Local energies for Rydberg atoms with blockade on the complete bipartite graph of 2 + 3 sites

The bonds ⟨ij⟩ are 1–3, 1–4, 1–5, 2–3, 2–4, 2–5. Each atom is 0 or 1 (excited, at energy δ), and bonded atoms are never both excited. Each allowed flip has amplitude −g. Enclose the lowest eigenvalue E₀ for
  (a) g = 1; δ = −3
  (b) g = 3 on sites 1, 2 and 2 elsewhere; δ = −6 on sites 1, 2 and −1 elsewhere
  (c) g = 3 on sites 1, 2 and 2 elsewhere; δ = 1

Bounds are rounded outwards (lower ones down, upper ones up). Percentages come from the rounded numbers as printed.

(a) No off-diagonal element is positive, so by Perron–Frobenius some ground state is nonnegative and has every symmetry. Up to the site permutations (3 4 5), (1 2) and (3 4), the amplitudes (with their weights) are ψ₁ on 00000 (1), ψ₂ on 10000 (2), ψ₃ on 00100 (3), ψ₄ on 11000 (1), ψ₅ on 00110 (3), ψ₆ on 00111 (1). The weight w counts the configurations that share an amplitude. H is symmetric for the squared norm Σ wψ², and ⟨H⟩ = Σ wψ(Hψ)/Σ wψ². On the amplitudes, H acts as
  (Hψ)₁ = −2ψ₂ − 3ψ₃
  (Hψ)₂ = −ψ₁ − 3ψ₂ − ψ₄
  (Hψ)₃ = −ψ₁ − 3ψ₃ − 2ψ₅
  (Hψ)₄ = −2ψ₂ − 6ψ₄
  (Hψ)₅ = −2ψ₃ − 6ψ₅ − ψ₆
  (Hψ)₆ = −3ψ₅ − 9ψ₆
The row sums are −5, −5, −6, −8, −9, −12, so E₀ ≥ −12 (Gershgorin).

For any positive ψ, the lowest level is a weighted average of the entry-by-entry ratios Hψ/ψ, as the overlap of ψ with that nonnegative ground state shows. So the least ratio is a lower bound (Barta), while ⟨H⟩ is an upper bound. ψ = (1, 1, 1, 1, 2, 6) gives Hψ = (−5, −5, −8, −8, −20, −60), with ratios −5, −5, −8, −8, −10, −10. The least gives E₀ ≥ −10, and ⟨H⟩ = (−5 − 10 − 24 − 8 − 120 − 360)/(1 + 2 + 3 + 1 + 12 + 36) = −527/55 ≤ −9.5818.

ψ = (1, 1, 2, 1, 6, 19) gives Hψ = (−8, −5, −19, −8, −59, −189), with ratios of about −8, −5, −9.5, −8, −9.83, −9.95. The least gives E₀ ≥ −189/19 ≥ −9.9474, and ⟨H⟩ = (−8 − 10 − 114 − 8 − 1062 − 3591)/(1 + 2 + 12 + 1 + 108 + 361) = −4793/485 ≤ −9.8824.

ψ = (3, 1, 7, 1, 22, 72) gives Hψ = (−23, −7, −68, −8, −218, −714), with ratios of about −7.67, −7, −9.71, −8, −9.91, −9.92. The least gives E₀ ≥ −119/12 ≥ −9.9167, and ⟨H⟩ = (−69 − 14 − 1428 − 8 − 14388 − 51408)/(9 + 2 + 147 + 1 + 1452 + 5184) ≤ −9.9065.

Hence −9.9167 ≤ E₀ ≤ −9.9065, a gap of 1.1% of the trial energy's depth below the best unsymmetrized configuration (at −9). Numerically (uncertified) E₀ ≈ −9.9085, so the lower bound has 80% of the slack.

(b) Now
  (Hψ)₁ = −6ψ₂ − 6ψ₃
  (Hψ)₂ = −3ψ₁ − 6ψ₂ − 3ψ₄
  (Hψ)₃ = −2ψ₁ − ψ₃ − 4ψ₅
  (Hψ)₄ = −6ψ₂ − 12ψ₄
  (Hψ)₅ = −4ψ₃ − 2ψ₅ − 2ψ₆
  (Hψ)₆ = −6ψ₅ − 3ψ₆
The row sums are −12, −12, −7, −18, −8, −9, so E₀ ≥ −18.

ψ = (1, 1, 1, 2, 1, 1) gives Hψ = (−12, −15, −7, −30, −8, −9), with ratios −12, −15, −7, −15, −8, −9. The least gives E₀ ≥ −15, and ⟨H⟩ = (−12 − 30 − 21 − 60 − 24 − 9)/(1 + 2 + 3 + 4 + 3 + 1) = −78/7 ≤ −11.1428.

ψ = (3, 6, 1, 14, 1, 1) gives Hψ = (−42, −87, −11, −204, −8, −9), with ratios of about −14, −14.5, −11, −14.57, −8, −9. The least gives E₀ ≥ −102/7 ≥ −14.5715, and ⟨H⟩ = (−126 − 1044 − 33 − 2856 − 24 − 9)/(9 + 72 + 3 + 196 + 3 + 1) = −1023/71 ≤ −14.4084.

ψ = (17, 37, 4, 88, 2, 2) gives Hψ = (−246, −537, −46, −1278, −24, −18), with ratios of about −14.47, −14.51, −11.5, −14.52, −12, −9. The least gives E₀ ≥ −639/44 ≥ −14.5228, and ⟨H⟩ = (−4182 − 39738 − 552 − 112464 − 144 − 36)/(289 + 2738 + 48 + 7744 + 12 + 4) ≤ −14.5007.

Hence −14.5228 ≤ E₀ ≤ −14.5007, a gap of 0.88% of the trial energy's depth below the best unsymmetrized configuration (at −12). Numerically E₀ ≈ −14.5082, so the lower bound has 66% of the slack.

(c) Now
  (Hψ)₁ = −6ψ₂ − 6ψ₃
  (Hψ)₂ = −3ψ₁ + ψ₂ − 3ψ₄
  (Hψ)₃ = −2ψ₁ + ψ₃ − 4ψ₅
  (Hψ)₄ = −6ψ₂ + 2ψ₄
  (Hψ)₅ = −4ψ₃ + 2ψ₅ − 2ψ₆
  (Hψ)₆ = −6ψ₅ + 3ψ₆
The row sums are −12, −5, −5, −4, −4, −3, so E₀ ≥ −12.

ψ = (6, 3, 3, 2, 2, 2) gives Hψ = (−36, −21, −17, −14, −12, −6), with ratios of about −6, −7, −5.67, −7, −6, −3. The least gives E₀ ≥ −7, and ⟨H⟩ = (−216 − 126 − 153 − 28 − 72 − 12)/(36 + 18 + 27 + 4 + 12 + 4) = −607/101 ≤ −6.0099.

ψ = (20, 12, 9, 9, 6, 4) gives Hψ = (−126, −75, −55, −54, −32, −24), with ratios of about −6.3, −6.25, −6.11, −6, −5.33, −6. The least gives E₀ ≥ −63/10 = −6.3, and ⟨H⟩ = (−2520 − 1800 − 1485 − 486 − 576 − 96)/(400 + 288 + 243 + 81 + 108 + 16) = −6963/1136 ≤ −6.1294.

ψ = (76, 46, 32, 34, 19, 13) gives Hψ = (−468, −284, −196, −208, −116, −75), with ratios of about −6.16, −6.17, −6.125, −6.12, −6.11, −5.77. The least gives E₀ ≥ −142/23 ≥ −6.1740, and ⟨H⟩ = (−35568 − 26128 − 18816 − 7072 − 6612 − 975)/(5776 + 4232 + 3072 + 1156 + 1083 + 169) ≤ −6.1448.

Hence −6.1740 ≤ E₀ ≤ −6.1448, a gap of 0.48% of the trial energy's depth below the best unsymmetrized configuration (at 0). Numerically E₀ ≈ −6.1452, so the lower bound has 99% of the slack.